Bazley against Temple for masses 2, 1 and ∞ and charges −1, −1 and 4

In the 3D continuum (ħ = 1), three particles with masses 2, 1 and ∞ and charges −1, −1 and 4 have
H = p₁²/4 + p₂²/2 + 1/r₁₂ − 4/r₁₃ − 4/r₂₃.
E is the bottom of the spectrum, with particle 3 fixed.

Final and intermediate bounds are rounded outwards (lower ones down, upper ones up). Gaps come from the printed bounds.

1. Bazley's projection. Without 1/r₁₂ the ground state is exp(−8r₁₃ − 4r₂₃), at −16 − 8 = −24, and the next level is 6 higher. That alone gives E ≥ −24. The bare ground state has ⟨r₁₂⟩ = 3/16 + 3/8 − (3·8² + 7·8·4 + 3·4²)/(2·12³) = 185/432, so by Cauchy–Schwarz 1/r₁₂ is at least 1/(185/432) times its projector. That lifts this one state and leaves the next level where it is.
E ≥ −24 + min(1/(185/432), 6) = −4008/185 ≥ −21.665. It also shows that H's second level is at least −18.

2. Unscreened exponents. For ψ = exp(−8r₁₃ − 4r₂₃),
Hψ/ψ = −24 + 1/r₁₂.
1/r₁₃ has mean and standard deviation 8, and 1/r₂₃ has 4, independently. Particle 2's cloud has the potential 1/r − (4 + 1/r)e^(−8r), and ⟨1/r₁₂²⟩ = ∫k dk/((1 + k²/256)(1 + k²/64))².
⟨1/r₁₂⟩ = 8·4·(8² + 3·8·4 + 4²)/12³ ≈ 3.259259
⟨1/r₁₂²⟩ = 2·32²·80/48² − 8·32⁴·ln(8/4)/48³ ≈ 18.53461, so Var(1/r₁₂) ≈ 7.9118
⟨1/(r₁₂r₁₃)⟩ = 8²·4·16/12² ≈ 28.44444, so their covariance is about 2.3704
⟨1/(r₁₂r₂₃)⟩ = 4²·8·20/12² ≈ 17.77778, so their covariance is about 4.7407
H's mean is −24 + 3.259259, between −20.741 and −20.740, so E ≤ −20.740. Its variance, about 7.9118, is at most 7.912.
Temple's inequality, mean − variance/(second level − mean), gives E ≥ −20.741 − 7.912/(20.740 − 18) ≥ −23.629.

3. Screened exponents. For ψ = exp(−7.8r₁₃ − 3.3r₂₃),
Hψ/ψ = −20.655 − 0.1/r₁₃ − 0.7/r₂₃ + 1/r₁₂.
1/r₁₃ has mean and standard deviation 7.8, and 1/r₂₃ has 3.3, independently.
⟨1/r₁₂⟩ = 7.8·3.3·(7.8² + 3·7.8·3.3 + 3.3²)/11.1³ ≈ 2.80337
⟨1/r₁₂²⟩ = 2·25.74²·71.73/49.95² − 8·25.74⁴·ln(7.8/3.3)/49.95³ ≈ 13.8566, so Var(1/r₁₂) ≈ 5.9977
⟨1/(r₁₂r₁₃)⟩ = 7.8²·3.3·14.4/11.1² ≈ 23.4650, so their covariance is about 1.5987
⟨1/(r₁₂r₂₃)⟩ = 3.3²·7.8·18.9/11.1² ≈ 13.0298, so their covariance is about 3.7787
H's mean is −20.655 − 0.1·7.8 − 0.7·3.3 + 2.80337, between −20.942 and −20.941, so E ≤ −20.941. Its variance, about (0.1·7.8)² + (0.7·3.3)² + 5.9977 − 0.2·1.5987 − 1.4·3.7787, is at most 6.333.
Temple's inequality gives E ≥ −20.942 − 6.333/(20.941 − 18) ≥ −23.096.

4. Retuned exponents, aimed at Temple's bound. For ψ = exp(−7.94r₁₃ − 3.6r₂₃),
Hψ/ψ = −22.2409 − 0.03/r₁₃ − 0.4/r₂₃ + 1/r₁₂.
1/r₁₃ has mean and standard deviation 7.94, and 1/r₂₃ has 3.6, independently.
⟨1/r₁₂⟩ = 7.94·3.6·(7.94² + 3·7.94·3.6 + 3.6²)/11.54³ ≈ 3.00860
⟨1/r₁₂²⟩ = 2·28.584²·76.0036/50.0836² − 8·28.584⁴·ln(7.94/3.6)/50.0836³ ≈ 15.8881, so Var(1/r₁₂) ≈ 6.8364
⟨1/(r₁₂r₁₃)⟩ = 7.94²·3.6·15.14/11.54² ≈ 25.8023, so their covariance is about 1.9140
⟨1/(r₁₂r₂₃)⟩ = 3.6²·7.94·19.48/11.54² ≈ 15.0523, so their covariance is about 4.2213
H's mean is −22.2409 − 0.03·7.94 − 0.4·3.6 + 3.00860, between −20.911 and −20.910, so E ≤ −20.910. Its variance, about (0.03·7.94)² + (0.4·3.6)² + 6.8364 − 0.06·1.9140 − 0.8·4.2213, is at most 5.475.
Temple's inequality gives E ≥ −20.911 − 5.475/(20.910 − 18) ≥ −22.793.

Result: −21.665 ≤ E ≤ −20.941. Relative to the trial state's total binding, 20.941, the gaps are 14.6% (no repulsion), 3.5% (Bazley), 12.8% (Temple, unscreened exponents), 10.3% (Temple, screened exponents) and 8.8% (Temple, retuned exponents). A large basis gives −20.992 (uncertified), 0.673 above the lower bound and 0.051 below the upper. By Eckart's inequality, the ground state's weight in exp(−7.8r₁₃ − 3.3r₂₃) is at least (20.941 − 18)/(21.665 − 18) ≥ 0.80.

Second case. Three particles with masses 2, 1 and ∞ and charges −1/2, −1 and 4 have
H = p₁²/4 + p₂²/2 + 1/(2r₁₂) − 2/r₁₃ − 4/r₂₃.

1. Bazley's projection. Without 1/(2r₁₂) the ground state is exp(−4r₁₃ − 4r₂₃), at −4 − 8 = −12, and the next level is 3 higher. That alone gives E ≥ −12. The bare ground state has ⟨r₁₂⟩ = 35/(16·4) = 35/64, so by Cauchy–Schwarz 1/(2r₁₂) is at least (1/2)/(35/64) times its projector.
E ≥ −12 + min((1/2)/(35/64), 3) = −388/35 ≥ −11.086. It also shows that H's second level is at least −9.

2. Unscreened exponents. For ψ = exp(−4r₁₃ − 4r₂₃),
Hψ/ψ = −12 + 1/(2r₁₂).
1/r₁₃ has mean and standard deviation 4, and 1/r₂₃ has 4, independently.
⟨1/r₁₂⟩ = 5·4/8 = 2.5
⟨1/r₁₂²⟩ = 2·4²/3 ≈ 10.6667, so Var(1/r₁₂) ≈ 4.4167
⟨1/(r₁₂r₁₃)⟩ = ⟨1/(r₁₂r₂₃)⟩ = 3·4²/4 = 12, so each covariance is about 2
H's mean is −12 + (1/2)·2.5, or −10.75, so E ≤ −10.75. Its variance, about (1/4)·4.4167, is at most 1.105.
Temple's inequality, mean − variance/(second level − mean), gives E ≥ −10.75 − 1.105/(10.75 − 9) = −7967/700 ≥ −11.382.

3. Screened exponents. For ψ = exp(−3.7r₁₃ − 3.9r₂₃),
Hψ/ψ = −11.0275 − 0.15/r₁₃ − 0.1/r₂₃ + 1/(2r₁₂).
1/r₁₃ has mean and standard deviation 3.7, and 1/r₂₃ has 3.9, independently.
⟨1/r₁₂⟩ = 3.7·3.9·(3.7² + 3·3.7·3.9 + 3.9²)/7.6³ ≈ 2.3730265
⟨1/r₁₂²⟩ = 2·14.43²·28.9/1.52² − 8·14.43⁴·ln(3.9/3.7)/1.52³ ≈ 9.6120063, so Var(1/r₁₂) ≈ 3.9808
⟨1/(r₁₂r₁₃)⟩ = 3.7²·3.9·11.5/7.6² ≈ 10.630133, so their covariance is about 1.8499
⟨1/(r₁₂r₂₃)⟩ = 3.9²·3.7·11.3/7.6² ≈ 11.009870, so their covariance is about 1.7551
H's mean is −11.0275 − 0.15·3.7 − 0.1·3.9 + (1/2)·2.3730265, between −10.786 and −10.785, so E ≤ −10.785. Its variance, about (0.15·3.7)² + (0.1·3.9)² + (1/4)·3.9808 − 0.15·1.8499 − 0.1·1.7551, is at most 1.003.
Temple's inequality gives E ≥ −10.786 − 1.003/(10.785 − 9) ≥ −11.348.

4. Retuned exponents, aimed at Temple's bound. For ψ = exp(−3.85r₁₃ − 3.94r₂₃),
Hψ/ψ = −11.467425 − 0.075/r₁₃ − 0.06/r₂₃ + 1/(2r₁₂).
1/r₁₃ has mean and standard deviation 3.85, and 1/r₂₃ has 3.94, independently.
⟨1/r₁₂⟩ = 3.85·3.94·(3.85² + 3·3.85·3.94 + 3.94²)/7.79³ ≈ 2.433985
⟨1/r₁₂²⟩ = 2·15.169²·30.3461/0.7011² − 8·15.169⁴·ln(3.94/3.85)/0.7011³ ≈ 10.11105, so Var(1/r₁₂) ≈ 4.1868
⟨1/(r₁₂r₁₃)⟩ = 3.85²·3.94·11.73/7.79² ≈ 11.28862, so their covariance is about 1.9178
⟨1/(r₁₂r₂₃)⟩ = 3.94²·3.85·11.64/7.79² ≈ 11.46387, so their covariance is about 1.8740
H's mean is −11.467425 − 0.075·3.85 − 0.06·3.94 + (1/2)·2.433985, between −10.776 and −10.775, so E ≤ −10.775. Its variance, about (0.075·3.85)² + (0.06·3.94)² + (1/4)·4.1868 − 0.075·1.9178 − 0.06·1.8740, is at most 0.9297.
Temple's inequality gives E ≥ −10.776 − 0.9297/(10.775 − 9) ≥ −11.300.

Result: −11.086 ≤ E ≤ −10.785. Relative to the trial state's total binding, 10.785, the gaps are 11.3% (no repulsion), 2.8% (Bazley), 5.5% (Temple, unscreened exponents), 5.2% (Temple, screened exponents) and 4.8% (Temple, retuned exponents). A large basis gives −10.808 (uncertified). By Eckart's inequality, the ground state's weight in exp(−3.7r₁₃ − 3.9r₂₃) is at least (10.785 − 9)/(11.086 − 9) ≥ 0.85.

Third case. Three particles with masses 2, 1 and ∞ and charges −3/4, −1 and 4 have
H = p₁²/4 + p₂²/2 + 3/(4r₁₂) − 3/r₁₃ − 4/r₂₃.

1. Bazley's projection. Without 3/(4r₁₂) the ground state is exp(−6r₁₃ − 4r₂₃), at −9 − 8 = −17, and the next level is 6 higher. That alone gives E ≥ −17. The bare ground state has ⟨r₁₂⟩ = 3/12 + 3/8 − (3·6² + 7·6·4 + 3·4²)/(2·10³) = 0.463, so by Cauchy–Schwarz 3/(4r₁₂) is at least (3/4)/0.463 times its projector.
E ≥ −17 + min((3/4)/0.463, 6) = −7121/463 ≥ −15.381. It also shows that H's second level is at least −11.

2. Unscreened exponents. For ψ = exp(−6r₁₃ − 4r₂₃),
Hψ/ψ = −17 + 3/(4r₁₂).
1/r₁₃ has mean and standard deviation 6, and 1/r₂₃ has 4, independently. Particle 2's cloud has the potential 1/r − (4 + 1/r)e^(−8r), and ⟨1/r₁₂²⟩ = ∫k dk/((1 + k²/144)(1 + k²/64))².
⟨1/r₁₂⟩ = 6·4·(6² + 3·6·4 + 4²)/10³ = 2.976
⟨1/r₁₂²⟩ = 2·24²·52/20² − 8·24⁴·ln(6/4)/20³ ≈ 15.2364, so Var(1/r₁₂) ≈ 6.3798
⟨1/(r₁₂r₁₃)⟩ = 6²·4·14/10² = 20.16, so their covariance is about 2.304
⟨1/(r₁₂r₂₃)⟩ = 4²·6·16/10² = 15.36, so their covariance is about 3.456
H's mean is −17 + (3/4)·2.976, or −14.768, so E ≤ −14.768. Its variance, about (9/16)·6.3798, is at most 3.589.
Temple's inequality, mean − variance/(second level − mean), gives E ≥ −14.768 − 3.589/(14.768 − 11) ≥ −15.721.

3. Screened exponents. For ψ = exp(−5.8r₁₃ − 3.6r₂₃),
Hψ/ψ = −14.89 − 0.1/r₁₃ − 0.4/r₂₃ + 3/(4r₁₂).
1/r₁₃ has mean and standard deviation 5.8, and 1/r₂₃ has 3.6, independently.
⟨1/r₁₂⟩ = 5.8·3.6·(5.8² + 3·5.8·3.6 + 3.6²)/9.4³ ≈ 2.746178
⟨1/r₁₂²⟩ = 2·20.88²·46.6/20.68² − 8·20.88⁴·ln(5.8/3.6)/20.68³ ≈ 13.01223, so Var(1/r₁₂) ≈ 5.4707
⟨1/(r₁₂r₁₃)⟩ = 5.8²·3.6·13/9.4² ≈ 17.81747, so their covariance is about 1.8896
⟨1/(r₁₂r₂₃)⟩ = 3.6²·5.8·15.2/9.4² ≈ 12.93067, so their covariance is about 3.0444
H's mean is −14.89 − 0.1·5.8 − 0.4·3.6 + (3/4)·2.746178, between −14.851 and −14.850, so E ≤ −14.850. Its variance, about (0.1·5.8)² + (0.4·3.6)² + (9/16)·5.4707 − 0.15·1.8896 − 0.6·3.0444, is at most 3.378.
Temple's inequality gives E ≥ −14.851 − 3.378/(14.850 − 11) ≥ −15.729.

4. Retuned exponents, aimed at Temple's bound. For ψ = exp(−5.9r₁₃ − 3.8r₂₃),
Hψ/ψ = −15.9225 − 0.05/r₁₃ − 0.2/r₂₃ + 3/(4r₁₂).
1/r₁₃ has mean and standard deviation 5.9, and 1/r₂₃ has 3.8, independently.
⟨1/r₁₂⟩ = 5.9·3.8·(5.9² + 3·5.9·3.8 + 3.8²)/9.7³ ≈ 2.862092
⟨1/r₁₂²⟩ = 2·22.42²·49.25/20.37² − 8·22.42⁴·ln(5.9/3.8)/20.37³ ≈ 14.11166, so Var(1/r₁₂) ≈ 5.9201
⟨1/(r₁₂r₁₃)⟩ = 5.9²·3.8·13.5/9.7² ≈ 18.97920, so their covariance is about 2.0929
⟨1/(r₁₂r₂₃)⟩ = 3.8²·5.9·15.6/9.7² ≈ 14.12539, so their covariance is about 3.2494
H's mean is −15.9225 − 0.05·5.9 − 0.2·3.8 + (3/4)·2.862092, between −14.831 and −14.830, so E ≤ −14.830. Its variance, about (0.05·5.9)² + (0.2·3.8)² + (9/16)·5.9201 − 0.075·2.0929 − 0.3·3.2494, is at most 2.863.
Temple's inequality gives E ≥ −14.831 − 2.863/(14.830 − 11) ≥ −15.579.

Result: −15.381 ≤ E ≤ −14.850. Relative to the trial state's total binding, 14.850, the gaps are 14.5% (no repulsion), 3.6% (Bazley), 5.9% (Temple, unscreened exponents), 5.9% (Temple, screened exponents) and 4.9% (Temple, retuned exponents). A large basis gives −14.890 (uncertified). By Eckart's inequality, the ground state's weight in exp(−5.8r₁₃ − 3.6r₂₃) is at least (14.850 − 11)/(15.381 − 11) ≥ 0.87.